An expectation value from energy bounds for a quadratic-plus-sextic potential on the line

(a) A particle on the line has H = −d²/dx² + V with V = x⁶ + 2x² (ħ²/2m = 1). E₀ is its lowest energy. Enclose ⟨x²⟩₀, the average in the eigenstate of energy E₀.
(b) As in (a), with V = 2x⁶ + 2x².
(c) As in (a), with V = 4x⁶ + 2x².

Bounds are rounded outwards (lower ones down, upper ones up). Gaps and percentages come from the rounded numbers as printed.

(a) The ground state has no node, so work among even states. By symmetry all formulas are written for x > 0.

If H + λO ≥ e, then E₀ + λ⟨O⟩₀ ≥ e. With an upper bound on E₀, each sign of λ bounds ⟨O⟩₀ from one side. Here O = x². Take ψ = (1 + 2x²/3)φ with φ = e^(−3x²/2), so that ψ′/φ = −2x³ − 5x/3. Averaging over the normalized φ², ⟨xⁿ⁺²⟩/⟨xⁿ⟩ = (n + 1)/6, so ⟨x²⟩ = 1/6, ⟨x⁴⟩ = 1/12, ⟨x⁶⟩ = 5/72, ⟨x⁸⟩ = 35/432 and ⟨x¹⁰⟩ = 35/288. Then
  norm = ⟨4x⁴/9 + 4x²/3 + 1⟩ = 1/27 + 2/9 + 1 = 34/27
  kinetic = ⟨4x⁶ + 20x⁴/3 + 25x²/9⟩ = 5/18 + 5/9 + 25/54 = 35/27
  potential = ⟨4x¹⁰/9 + 4x⁸/3 + 17x⁶/9 + 8x⁴/3 + 2x²⟩ = 35/648 + 35/324 + 85/648 + 2/9 + 1/3 = 275/324
and E₀ ≤ (35/27 + 275/324)/(34/27) = 695/408 < 1.704.

For real W(x), integrating ‖ψ′ + Wψ‖² by parts gives H = A†A + U, with A = d/dx + W and U = V + W′ − W² (W(0) = 0 leaves no boundary term). As A†A ≥ 0, H ≥ inf U, and a number lies under U if the difference can be written with no negative term.

With λ = 2, V becomes x⁶ + 4x². For W = 29x³/100 + 211x/100,
  W′ = 87x²/100 + 211/100 and W² = 841x⁶/10000 + 6119x⁴/5000 + 44521x²/10000
  U = 9159x⁶/10000 − 6119x⁴/5000 + 4179x²/10000 + 211/100
  U − 211/100 = (9159/10000)x²(x² − 6119/9159)² + 8333x²/915900 ≥ 0
so H + 2O ≥ 211/100 = 2.11. Hence ⟨O⟩₀ ≥ (211/100 − 695/408)/2 = 4147/20400 > 0.203.

With λ = −2, V becomes x⁶. For W = 4x³/5 − 3x²/10 + 6x/5,
  W′ = 12x²/5 − 3x/5 + 6/5 and W² = 16x⁶/25 − 12x⁵/25 + 201x⁴/100 − 18x³/25 + 36x²/25
  U = 9x⁶/25 + 12x⁵/25 − 201x⁴/100 + 18x³/25 + 24x²/25 − 3x/5 + 6/5
  U − 111/100 = (x − 1)²[(x − 1/3)²(9x²/25 + 36x/25 + 63/100) + (8/25)(x − 1/4)²] ≥ 0
so H − 2O ≥ 111/100 = 1.11. Hence ⟨O⟩₀ ≤ (111/100 − 695/408)/(−2) = 6053/20400 < 0.297.

So 0.203 ≤ ⟨x²⟩₀ ≤ 0.297, a gap of 29% of the observable's standard deviation (0.327). Numerically (uncertified) ⟨x²⟩₀ ≈ 0.2491. On the same scale the lower bound misses it by 14%, and the upper by 15%.

(b) Take ψ = (1 + 5x²/4)φ with φ = e^(−15x²/8), so that ψ′/φ = −75x³/16 − 5x/4. Averaging over the normalized φ², ⟨xⁿ⁺²⟩/⟨xⁿ⟩ = 2(n + 1)/15, so ⟨x²⟩ = 2/15, ⟨x⁴⟩ = 4/75, ⟨x⁶⟩ = 8/225, ⟨x⁸⟩ = 112/3375 and ⟨x¹⁰⟩ = 224/5625. Then
  norm = ⟨25x⁴/16 + 5x²/2 + 1⟩ = 1/12 + 1/3 + 1 = 17/12
  kinetic = ⟨5625x⁶/256 + 375x⁴/32 + 25x²/16⟩ = 25/32 + 5/8 + 5/24 = 155/96
  potential = ⟨25x¹⁰/8 + 5x⁸ + 41x⁶/8 + 5x⁴ + 2x²⟩ = 28/225 + 112/675 + 41/225 + 4/15 + 4/15 = 679/675
and E₀ ≤ (155/96 + 679/675)/(17/12) = 56603/30600 < 1.8498. That decimal is used below.

With λ = 2, V becomes 2x⁶ + 4x². For W = 9x³/16 + 35x/16,
  W′ = 27x²/16 + 35/16 and W² = 81x⁶/256 + 315x⁴/128 + 1225x²/256
  U = 431x⁶/256 − 315x⁴/128 + 231x²/256 + 35/16
  U − 35/16 = 431x⁶/256 − 315x⁴/128 + 231x²/256 = (4725/2816)x²(x² − 11/15)² + x⁶/176 ≥ 0
so H + 2O ≥ 35/16 > 2.187. Hence ⟨O⟩₀ ≥ (35/16 − 1.8498)/2 = 3377/20000 > 0.168.

With λ = −2, V becomes 2x⁶. For W = 6x³/5 − 11x²/25 + 36x/25,
  W′ = 18x²/5 − 22x/25 + 36/25 and W² = 36x⁶/25 − 132x⁵/125 + 2281x⁴/625 − 792x³/625 + 1296x²/625
  U = 14x⁶/25 + 132x⁵/125 − 2281x⁴/625 + 792x³/625 + 954x²/625 − 22x/25 + 36/25
  U − 21/16 = (x − 1)²[(x − 1/3)²(14x²/25 + 956x/375 + 1462/1875) + (x − 1/5)² + 212x/16875 + 14/16875] + (16/1875)(x − 1/16)² ≥ 0
so H − 2O ≥ 21/16 > 1.312. Hence ⟨O⟩₀ ≤ (21/16 − 1.8498)/(−2) = 5373/20000 < 0.269.

So 0.168 ≤ ⟨x²⟩₀ ≤ 0.269, a gap of 35% of the observable's standard deviation (0.288). Numerically (uncertified) ⟨x²⟩₀ ≈ 0.2216. On the same scale the lower bound misses it by 19%, and the upper by 16%.

(c) Take ψ = (1 + 3x²/2)φ with φ = e^(−9x²/4), so that ψ′/φ = −27x³/4 − 3x/2. Averaging over the normalized φ², ⟨xⁿ⁺²⟩/⟨xⁿ⟩ = (n + 1)/9, so ⟨x²⟩ = 1/9, ⟨x⁴⟩ = 1/27, ⟨x⁶⟩ = 5/243, ⟨x⁸⟩ = 35/2187 and ⟨x¹⁰⟩ = 35/2187. Then
  norm = ⟨9x⁴/4 + 3x² + 1⟩ = 1/12 + 1/3 + 1 = 17/12
  kinetic = ⟨729x⁶/16 + 81x⁴/4 + 9x²/4⟩ = 15/16 + 3/4 + 1/4 = 31/16
  potential = ⟨9x¹⁰ + 12x⁸ + 17x⁶/2 + 6x⁴ + 2x²⟩ = 35/243 + 140/729 + 85/486 + 2/9 + 2/9 = 1393/1458
and E₀ ≤ (31/16 + 1393/1458)/(17/12) = 33743/16524 < 2.043. That decimal is used below.

With λ = 3, V becomes 4x⁶ + 5x². For W = 17x³/16 − x²/4 + 41x/16,
  W′ = 51x²/16 − x/2 + 41/16 and W² = 289x⁶/256 − 17x⁵/32 + 705x⁴/128 − 41x³/32 + 1681x²/256
  U = 735x⁶/256 + 17x⁵/32 − 705x⁴/128 + 41x³/32 + 415x²/256 − x/2 + 41/16
  U − 5051/2000 = (x − 4/5)²[(x − 3/20)²(735x²/256 + 2575x/432 + 185/72) + 5437x³/221184 + 51x²/10240] + 9x⁵/8192 + 43x⁴/20480 ≥ 0
so H + 3O ≥ 5051/2000 > 2.525. Hence ⟨O⟩₀ ≥ (5051/2000 − 2.043)/3 = 193/1200 > 0.160.

With λ = −3, V becomes 4x⁶ − x². For W = 13x³/10 + 13x/10,
  W′ = 39x²/10 + 13/10 and W² = 169x⁶/100 + 169x⁴/50 + 169x²/100
  U = 231x⁶/100 − 169x⁴/50 + 121x²/100 + 13/10
  U − 1017/800 = (x² − 3/4)²(231x²/100 + 3/64) + (61/1600)(x² − 1/4)² ≥ 0
so H − 3O ≥ 1017/800 > 1.271. Hence ⟨O⟩₀ ≤ (1017/800 − 2.043)/(−3) = 1029/4000 < 0.258.

So 0.160 ≤ ⟨x²⟩₀ ≤ 0.258, a gap of 39% of the observable's standard deviation (0.250). Numerically (uncertified) ⟨x²⟩₀ ≈ 0.1945. On the same scale the lower bound misses it by 14%, and the upper by 25%.